Quantum Max Cut on a triangle-free graph with 10 vertices and 15 edges

On 10 qubits, hᵢⱼ = (1 − SWAPᵢⱼ)/2 projects on a singlet. Bound the top eigenvalue λ of Σ hᵢⱼ over the 15 edges 1–2, 1–10, 2–3, 2–6, 2–8, 3–4, 4–5, 4–8, 4–10, 5–6, 6–7, 6–10, 7–8, 8–9, 9–10.

Bounds are rounded outwards (lower ones down, upper ones up). Percentages come from the printed bounds, and the share of λ that the matching achieves is rounded down.

Any state's score bounds λ from below. A maximum cut, {1,3,5,7,8,10} | {2,4,6,9}, misses 1–10, 2–6, 7–8, and scores 12/2 as a product state. Singlets on the matching 1–10, 2–3, 4–5, 6–7, 8–9 leave 1/4 on the other edges, and score 5 + 10/4 = 7.5.

From above, a star of d edges has Σh ≤ (d+1)/2, so the positive parts of 2⟨h⟩ − 1 form a fractional matching. Its dual, yᵢ + yⱼ ≥ 1 with y = 1 on {2,4,6,8,10} (0 elsewhere), gives λ ≤ (15 + 5)/2 = 10.

Squares of Hermitian operators are nonnegative, and expand by h² = h and {hᵢⱼ, hᵢₖ} = (hᵢⱼ + hᵢₖ − hⱼₖ)/2. Images are under the 10 symmetries generated by (2 10)(3 9)(4 8)(5 7) and (1 3)(4 10)(5 9)(6 8).
  (4 − 2(h₁,₂ + h₂,₃) − (h₂,₆ + h₂,₈))² = 16 − 8(h₁,₂ + h₂,₃) − 4.5(h₂,₆ + h₂,₈) − 2h₁,₃ − (h₁,₆ + h₁,₈ + h₃,₆ + h₃,₈) − 0.5h₆,₈, weight 5, 5 images
  (9 − 5(h₁,₂ + h₂,₃) − 2(h₂,₆ + h₂,₈))² = 81 − 42.5(h₁,₂ + h₂,₃) − 20(h₂,₆ + h₂,₈) − 12.5h₁,₃ − 5(h₁,₆ + h₁,₈ + h₃,₆ + h₃,₈) − 2h₆,₈, weight 2, 5 images
The weighted sum is ≥ 0, with constant 5×5×16 + 5×2×81 = 1210. Dropping non-edges, each coefficient of −h should reach 125:
  10 edges like 1–2: 5×8 + 2×42.5 = 125
  2–6, 2–8, 4–8, 4–10, 6–10: 2×5×4.5 + 2×2×20 = 125
So λ ≤ 1210/125 = 9.68.

Diagonalization certifies 8.73386 ≤ λ ≤ 8.73387. Measured from the lower end, the stars are 14% off and these squares 11%. At level k of a hierarchy, a semidefinite program finds the best sum of squares of degree-k polynomials in Paulis or swaps:
  Pauli level 1 (7 moments): λ ≤ 12.8515, 47% off
  swap level 1 (81 moments): λ ≤ 8.9591, 2.6% off
  Pauli level 2 (81 moments): λ ≤ 8.8031, 0.79% off
  swap level 1 plus products of two edges (263 moments, 0.3 s): λ ≤ 8.73387, <0.001% off

Uncertified ⟨h⟩ at swap level 1 (in brackets, the top eigenstate), for one edge of each symmetry class: 0.64 (0.60) on 1–2, 0.50 (0.54) on 2–6.

Total spin 5 scores 0. For each lower total spin S, the top eigenvalue, and its bound from swap level 1 with ⟨hS²⟩ = S(S+1)⟨h⟩ imposed:
  S = 4, irrep [9,1], dimension 10 − 1 = 9: x/2 ≈ 3.118, where x² − 8x + 11 = 0; bound 3.137
  S = 3, irrep [8,2], dimension 45 − 10 = 35: 5.670; bound 5.882
  S = 2, irrep [7,3], dimension 120 − 45 = 75: 7.371; bound 7.802
  S = 1, irrep [6,4], dimension 210 − 120 = 90: 8.384; bound 8.792
  S = 0, irrep [5,5], dimension 252 − 210 = 42: x/2 ≈ 8.734, where x⁴ − 43x³ + 654x² − 4165x + 9285 = 0; bound 8.878
Only S = 0 and 1 have bounds reaching λ.

By the printed squares alone, the matching achieves 7.5/9.68 ≥ 77.4% of λ.